A waveguide of width 4 with four bulges

x | 0 | 2 | 6 | 10 | 14 | 15 | 19 | 21 | 27 | 30 | 32 | 33 | 34
ceiling | 4 | 5 | 4 | 6 | 2 | 2 | 1 | 2 | 1 | 3 | 1 | 3 | 0
floor | 0 | −1 | −2 | −1 | −2 | −2 | −1 | −3 | −3 | −4 | −4 | −3 | −4

Two hard walls run straight between these heights, and level beyond them. Bound the eigenvalues λₙ of −∇² below the continuum.

Bounds are rounded outwards (lower ones down, upper ones up), and all levels with the potential V are rounded down. Gaps and percentages come from the printed numbers, and those over 300% keep two significant digits.

The continuum's edge is π²/16 = 0.6168503. A cross-section of width w costs at least V = π²/w², so the lowest level of −f″ + Vf is a lower bound. Trial states f(x) times the local transverse ground state instead see W = V + (π²(a² + ab + b²)/3 + (a − b)²/4)/w², where a and b are the floor's and ceiling's slopes. So every level of −f″ + Wf is an upper bound (Born–Huang).

x | w | a, b | Ww²
0 to 2 | 4 to 6 | −1/2, 1/2 | 13π²/12 + 1/4 = 10.94
2 to 6 | 6 | −1/4, −1/4 | 17π²/16 = 10.49
6 to 10 | 6 to 7 | 1/4, 1/2 | 55π²/48 + 1/64 = 11.32
10 to 14 | 7 to 4 | −1/4, −1 | 23π²/16 + 9/64 = 14.33
14 to 15 | 4 | 0, 0 | π² = 9.870
15 to 19 | 4 to 2 | 1/4, −1/4 | 49π²/48 + 1/16 = 10.14
19 to 21 | 2 to 5 | −1, 1/2 | 5π²/4 + 9/16 = 12.90
21 to 27 | 5 to 4 | 0, −1/6 | 109π²/108 + 1/144 = 9.968
27 to 30 | 4 to 7 | −1/3, 2/3 | 10π²/9 + 1/4 = 11.22
30 to 32 | 7 to 5 | 0, −1 | 4π²/3 + 1/4 = 13.41
32 to 33 | 5 to 6 | 1, 2 | 10π²/3 + 1/4 = 33.15
33 to 34 | 6 to 4 | −1, −3 | 16π²/3 + 1 = 53.64

At the energy edge − κ², the solution that decays on the left starts with f′/f = κ. By Sturm, a level lies lower exactly if f has a node or ends with f′/f < −κ. In unit steps, integrate with each step's least V at κ = 0.58, and with its largest W at κ = 0.51. The integration carries unrounded values.

to x | w there | least V | f′/f | largest W | f′/f
1 | 5 | 0.395 | 0.443 | 0.684 | 0.551
2 | 6 | 0.274 | 0.302 | 0.438 | 0.410
3 | 6 | 0.274 | 0.227 | 0.291 | 0.242
4 | 6 | 0.274 | 0.180 | 0.291 | 0.140
5 | 6 | 0.274 | 0.147 | 0.291 | 0.064
6 | 6 | 0.274 | 0.123 | 0.291 | −0.003
7 | 25/4 | 0.253 | 0.084 | 0.315 | −0.046
8 | 13/2 | 0.234 | 0.034 | 0.290 | −0.120
9 | 27/4 | 0.217 | −0.030 | 0.268 | −0.241
10 | 7 | 0.201 | −0.115 | 0.249 | −0.470
11 | 25/4 | 0.201 | −0.223 | 0.367 | −0.866
12 | 11/2 | 0.253 | −0.324 | 0.474 | −4.5
13 | 19/4 | 0.326 | −0.409 | 0.635 | node
14 | 4 | 0.437 | −0.424 | 0.896 | –
15 | 4 | 0.617 | −0.196 | 0.617 | –
16 | 7/2 | 0.617 | 0.130 | 0.828 | –
17 | 3 | 0.806 | 0.521 | 1.126 | –
18 | 5/2 | 1.097 | 0.827 | 1.622 | –
19 | 2 | 1.579 | 1.103 | 2.534 | –
20 | 7/2 | 0.806 | 0.799 | 3.225 | –
21 | 5 | 0.395 | 0.514 | 1.053 | –
22 | 29/6 | 0.395 | 0.417 | 0.427 | –
23 | 14/3 | 0.422 | 0.395 | 0.458 | –
24 | 9/2 | 0.453 | 0.407 | 0.492 | –
25 | 13/3 | 0.487 | 0.435 | 0.531 | –
26 | 25/6 | 0.526 | 0.472 | 0.574 | –
27 | 4 | 0.568 | 0.514 | 0.623 | –
28 | 5 | 0.395 | 0.417 | 0.701 | –
29 | 6 | 0.274 | 0.290 | 0.449 | –
30 | 7 | 0.201 | 0.161 | 0.312 | –
31 | 6 | 0.201 | 0.068 | 0.372 | –
32 | 5 | 0.274 | 0.058 | 0.536 | –
33 | 6 | 0.274 | 0.049 | 1.326 | –
34 | 4 | 0.274 | 0.041 | 3.352 | –

The first ends above −0.58 with no node, so no level is below 0.2804. The second has a node, so λ₁ ≤ 0.3568. These and finer steps give these levels, where with V only the first is a bound:

step | levels with V | with W
1 | 0.2819, 0.3405, 0.4038, 0.5318, 0.5667, 0.615914 | 0.3484, 0.5054, 0.5644
1/4 | 0.2907, 0.3748, 0.4185, 0.5619, 0.5890 | 0.3379, 0.4818, 0.5133
1/32 | 0.2935, 0.3864, 0.4233, 0.5711, 0.5957 | 0.3350, 0.4757, 0.4997

Cutting off a lead 1.5 widths down with a Robin wall of coefficient κ leaves a tail that costs at least its threshold minus κ². So λₙ is at least the smaller of that and the cut region's n-th level, which finite elements bound by Lehmann–Goerisch. The same functions, with tails that decay at the rate κ, give upper bounds. Binding is the edge minus the upper bound.

n | κ | lower | upper | binding/edge | gap/binding
1 | 0.5461 | 0.318518 | 0.318520 | 48.4% | 0.00067%
2 | 0.4162 | 0.443488 | 0.443512 | 28.1% | 0.014%
3 | 0.4006 | 0.456274 | 0.456275 | 26.0% | 0.00062%
4 | 0.1165 | 0.603213 | 0.603249 | 2.20% | 0.26%

Neumann cuts at x = 0 and 34 leave level 5 at or above 0.6243, so exactly four levels lie below the edge. Of the binding energies of the first four, in steps of 1/32, V gives 108%, 133%, 121% and 340%, and W gives 94%, 81%, 73% and nothing. The stepped V also has one spurious level.